Three-spin clusters in a Heisenberg magnet on a star with three arms

Site i has spin sᵢ and spin vector Sᵢ (ħ = 1). Enclose the lowest eigenvalue E₀ of
  (a) H = −S₁·S₂ − S₁·S₃ + 4S₁·S₄, with all spins 1/2
  (b) H = 2S₁·S₂ + 4S₁·S₃ + 3S₁·S₄, with all spins 1/2
  (c) H = 4S₁·S₂ + 4S₁·S₃ + S₁·S₄, with all spins 1/2

Bounds are rounded outwards (lower ones down, upper ones up). Percentages come from the rounded numbers as printed.

(a) Giving each term its own lowest eigenvalue, E₀ ≥ −7/2. On the doublets of three spins ½, the swaps 2Sᵢ·Sⱼ + ½ act as reflections in mirrors 60° apart. So a cluster with couplings u, v, w has the levels −(u + v + w)/4 ± R/2, with R² = u² + v² + w² − uv − uw − vw, and a quartet at (u + v + w)/4. Split H into these parts:
  −S₁·S₂ + 2S₁·S₄ has R² = 1 + 4 + 2 = 7, minimum −1/4 − √7/2
  −S₁·S₃ + 2S₁·S₄ has R² = 7, minimum −1/4 − √7/2
The shared terms add up: 2 + 2 = 4 for S₁·S₄. So E₀ ≥ −1/2 − √7 ≥ −3.1458.

For an upper bound, take the state with
  the singlet S₁·S₄ = −3/4
  S₂ᶻ = S₃ᶻ = 1/2
A bond between separate factors of the state gives ⟨Sᵢᶻ⟩⟨Sⱼᶻ⟩. This gives ⟨H⟩ = 4·(−3/4) = −3.

Hence −3.1458 ≤ E₀ ≤ −3, a gap of 4.9% of the trial energy's depth below the spectrum's mean (at 0). Numerically (uncertified) E₀ ≈ −3.1085, so the upper bound has 74% of the slack.

(b) Term by term, E₀ ≥ −27/4. Split H into these parts:
  (3/2)S₁·S₂ + (3/2)S₁·S₃ has R² = 9/4 + 9/4 − 9/4 = 9/4, minimum −3/2
  (1/2)S₁·S₂ + (1/2)S₁·S₄ has R² = 1/4 + 1/4 − 1/4 = 1/4, minimum −1/2
  (5/2)S₁·S₃ + (5/2)S₁·S₄ has R² = 25/4 + 25/4 − 25/4 = 25/4, minimum −5/2
Here 3/2 + 1/2 = 2 for S₁·S₂; 3/2 + 5/2 = 4 for S₁·S₃; 1/2 + 5/2 = 3 for S₁·S₄. So E₀ ≥ −9/2 = −4.5.

For an upper bound, take the state with
  S₂ + S₃ + S₄ (spin 3/2) and S₁ coupled to spin 1 up, with scalar product −5/4 and ⟨S₁ᶻ⟩ = −1/4, ⟨S₂ᶻ⟩ = ⟨S₃ᶻ⟩ = ⟨S₄ᶻ⟩ = 5/12
In a group of sites at its largest spin p, Sᵢ acts as sᵢ/p times the group's spin, and an inner bond gives sᵢsⱼ. The moments follow from a rule: if spins p and q are coupled to total spin S with Sᶻ = S, the first has the mean z component [S(S+1) + p(p+1) − q(q+1)]/(2S + 2). This gives ⟨H⟩ = 2·(−5/12) + 4·(−5/12) + 3·(−5/12) = −15/4 = −3.75.

Hence −4.5 ≤ E₀ ≤ −3.75, a gap of 20% of the trial energy's depth below the spectrum's mean (at 0). Numerically E₀ ≈ −3.8941, so the lower bound has 81% of the slack.

(c) Term by term, E₀ ≥ −27/4. Split H into these parts:
  (7/2)S₁·S₂ + (7/2)S₁·S₃ has R² = 49/4 + 49/4 − 49/4 = 49/4, minimum −7/2
  (1/2)S₁·S₂ + (1/2)S₁·S₄ has R² = 1/4, minimum −1/2
  (1/2)S₁·S₃ + (1/2)S₁·S₄ has R² = 1/4, minimum −1/2
Here 7/2 + 1/2 = 4 for S₁·S₂, S₁·S₃; 1/2 + 1/2 = 1 for S₁·S₄. So E₀ ≥ −9/2 = −4.5.

For an upper bound, take the state with
  S₂ + S₃ (spin 1) and S₁ coupled to spin 1/2 up, with scalar product −1 and ⟨S₁ᶻ⟩ = −1/6, ⟨S₂ᶻ⟩ = ⟨S₃ᶻ⟩ = 1/3
  S₄ᶻ = 1/2
This gives ⟨H⟩ = 4·(−1/2) + 4·(−1/2) + (−1/6)·(1/2) = −49/12 ≤ −4.0833.

Hence −4.5 ≤ E₀ ≤ −4.0833, a gap of 10% of the trial energy's depth below the spectrum's mean (at 0). Numerically E₀ ≈ −4.1223, so the lower bound has 91% of the slack.